The scattering length of the finite-range potential (1 − r)/√r in the s wave, bounded by its Born series

In the continuum in three dimensions, H = −∇² + g v(r) (ħ = 1, mass ½), with v(r) = (1 − r)/√r for r < 1 and v = 0 beyond. At zero energy and ℓ = 0 the radial function R approaches 1 − a/r. How tightly do N Born terms confine a at g = 60 and g = −3.1, and what changes with ℓ = 1?

Bounds are rounded outwards (lower ones down, upper ones up), as is the limit on the eigenvalues x, but coefficients in formulas go to the nearest. Percentages, except shares of μ, come from the printed numbers.

Expand R = Σ(−g)ⁿfₙ from the free solution f₀ = 1. Later orders are bounded and solve −fₙ₊₁″ − 2fₙ₊₁′/r = v fₙ with fₙ₊₁′(1) = −fₙ₊₁(1). Then a = m₀g − m₁g² + m₂g³ − …, with mₙ = fₙ₊₁(1).

v f₀ = 1/√r − √r
f₁ = 4/15 − 4r^(3/2)/15 + 4r^(5/2)/35
m₀ = 4/35 ≈ 0.1142857
v f₁ = 4/(15√r) − 4√r/15 − 4r/15 + 8r²/21 − 4r³/35
f₂ = 86/1575 − 16r^(3/2)/225 + 16r^(5/2)/525 + r³/45 − 2r⁴/105 + 2r⁵/525
m₁ = 11/525 ≈ 0.02095238
v f₂ = 86/(1575√r) − 86√r/1575 − 16r/225 + 32r²/315 + r^(5/2)/45 − 16r³/525 − 13r^(7/2)/315 + 4r^(9/2)/175 − 2r^(11/2)/525
f₃ = 107452/10135125 − 344r^(3/2)/23625 + 344r^(5/2)/55125 + 4r³/675 − 8r⁴/1575 − 4r^(9/2)/4455 + 8r⁵/7875 + 4r^(11/2)/3465 − 16r^(13/2)/34125 + 8r^(15/2)/133875
m₂ = 41144/10308375 ≈ 0.003991318
m₃ = 354614/463876875, m₄ ≈ 0.0001465440, m₅ ≈ 0.00002809609, m₆ ≈ 5.386848×10⁻⁶

These are moments of a positive measure μ on the eigenvalues x of the Birman–Schwinger kernel K = √v (−∇²)⁻¹ √v, and a = ∫ g dμ/(1 + gx). Here Tr K = 4/15 ≈ 0.26667, which exceeds each x, so 0 < x < 1/3.7. For g > −3.7, Jensen's inequality for dμ shows that (4g/35)/(1 + 11g/60) is below a for repulsion and above it for attraction. For x dμ it gives a ≤ 4g/35 − (11g²/525)/(1 + 41144g/215985). For (1 − 3.7x)dμ, whose mean is (m₁ − 3.7m₂)/(m₀ − 3.7m₁) ≈ 0.168231, it gives a ≥ 0.0973712g/(1 + 0.168231g) + 0.0169145g/(1 + 10g/37). With m₀m₂ − m₁² = 6187/360793125, m₀m₃ − m₁m₂ = 8672/2319384375 and m₁m₃ − m₂² ≈ 8.6580×10⁻⁸, the two-point Gauss rule sharpens the first formula to (4g/35 + 7729g²/1948905)/(1 + 60704g/278415 + 0.00504891g²). Decimals are shown rounded, while these formulas, the Born sums and the bounds use unrounded ones. The tables use such rules for N moments, fixing nodes at the ends of the range as needed (Radau, Lobatto), and gaps are relative to a as found by direct integration.

At g = 60 the series diverges, its radius being below m₀/m₁ ≈ 5.455:
N | Born sum | lower | upper | gap
1 | 6.857 | 0.398 | 6.86 | 974%
2 | −68.57 | 0.571 | 2.48 | 288%
3 | 793.6 | 0.585 | 0.789 | 31%
4 | −9114 | 0.6551 | 0.769 | 17%
5 | 104800 | 0.6559 | 0.6674 | 1.7%
6 | −1206000 | 0.66303 | 0.6670 | 0.60%
7 | 1.387×10⁷ | 0.66305 | 0.663447 | 0.060%
Direct integration (uncertified) gives 0.663363, so the upper bound has 93% of the slack at N = 4. The hard sphere's a ≤ 1 beats the upper bound up to N = 2.

At g = −3.1 the sector has no bound state, since 3.1 < 3.7:
N | Born sum | lower | upper | gap
1 | −0.3543 | −2.19 | −0.354 | 216%
2 | −0.5556 | −1.596 | −0.820 | 91%
3 | −0.6745 | −0.955 | −0.8460 | 13%
4 | −0.7451 | −0.860 | −0.848530 | 1.4%
5 | −0.7871 | −0.84876 | −0.8485678 | 0.023%
6 | −0.8120 | −0.8485752 | −0.848569101 | 0.00072%
Direct integration (uncertified) gives −0.848569113, so the four-term sum misses by 12% and the Gauss rule by 0.0046%.

With ℓ = 1, R approaches r − a/r², R/r = Σ(−g)ⁿfₙ, f₀ = 1 and −fₙ₊₁″ − 4fₙ₊₁′/r = v fₙ with fₙ₊₁′(1) = −3fₙ₊₁(1):
v f₀ = 1/√r − √r
f₁ = 4/45 − 4r^(3/2)/27 + 4r^(5/2)/55
m₀ = 4/297 ≈ 0.01346801
v f₁ = 4/(45√r) − 4√r/45 − 4r/27 + 328r²/1485 − 4r³/55
f₂ = 334/66825 − 16r^(3/2)/1215 + 16r^(5/2)/2475 + 2r³/243 − 82r⁴/10395 + r⁵/550
m₁ = 17/37422 ≈ 0.0004542782
m₂ = 160012/8974824705, m₃ ≈ 7.297155×10⁻⁷
Now Tr K = 4/45 ≈ 0.088889 and Tr K² = 28/13365 ≈ 0.0020950, so 0 < x < 1/21. For g > −21, 0.00685524g/(1 + 0.0203325g) + 0.00661277g/(1 + g/21) ≤ a ≤ 4g/297 − (17g²/37422)/(1 + 0.0392468g). At g = 60 that is 0.288 ≤ a ≤ 0.321, around the integrated 0.3014, a gap of 11% instead of 31%. The Gauss rule (4g/297 + 0.000235437g²)/(1 + 0.0512113g + 0.000403564g²) gives a ≥ 0.2996. Numerically, the largest x is 1/23.93 instead of 1/5.216, and its share of μ 73% instead of 95%.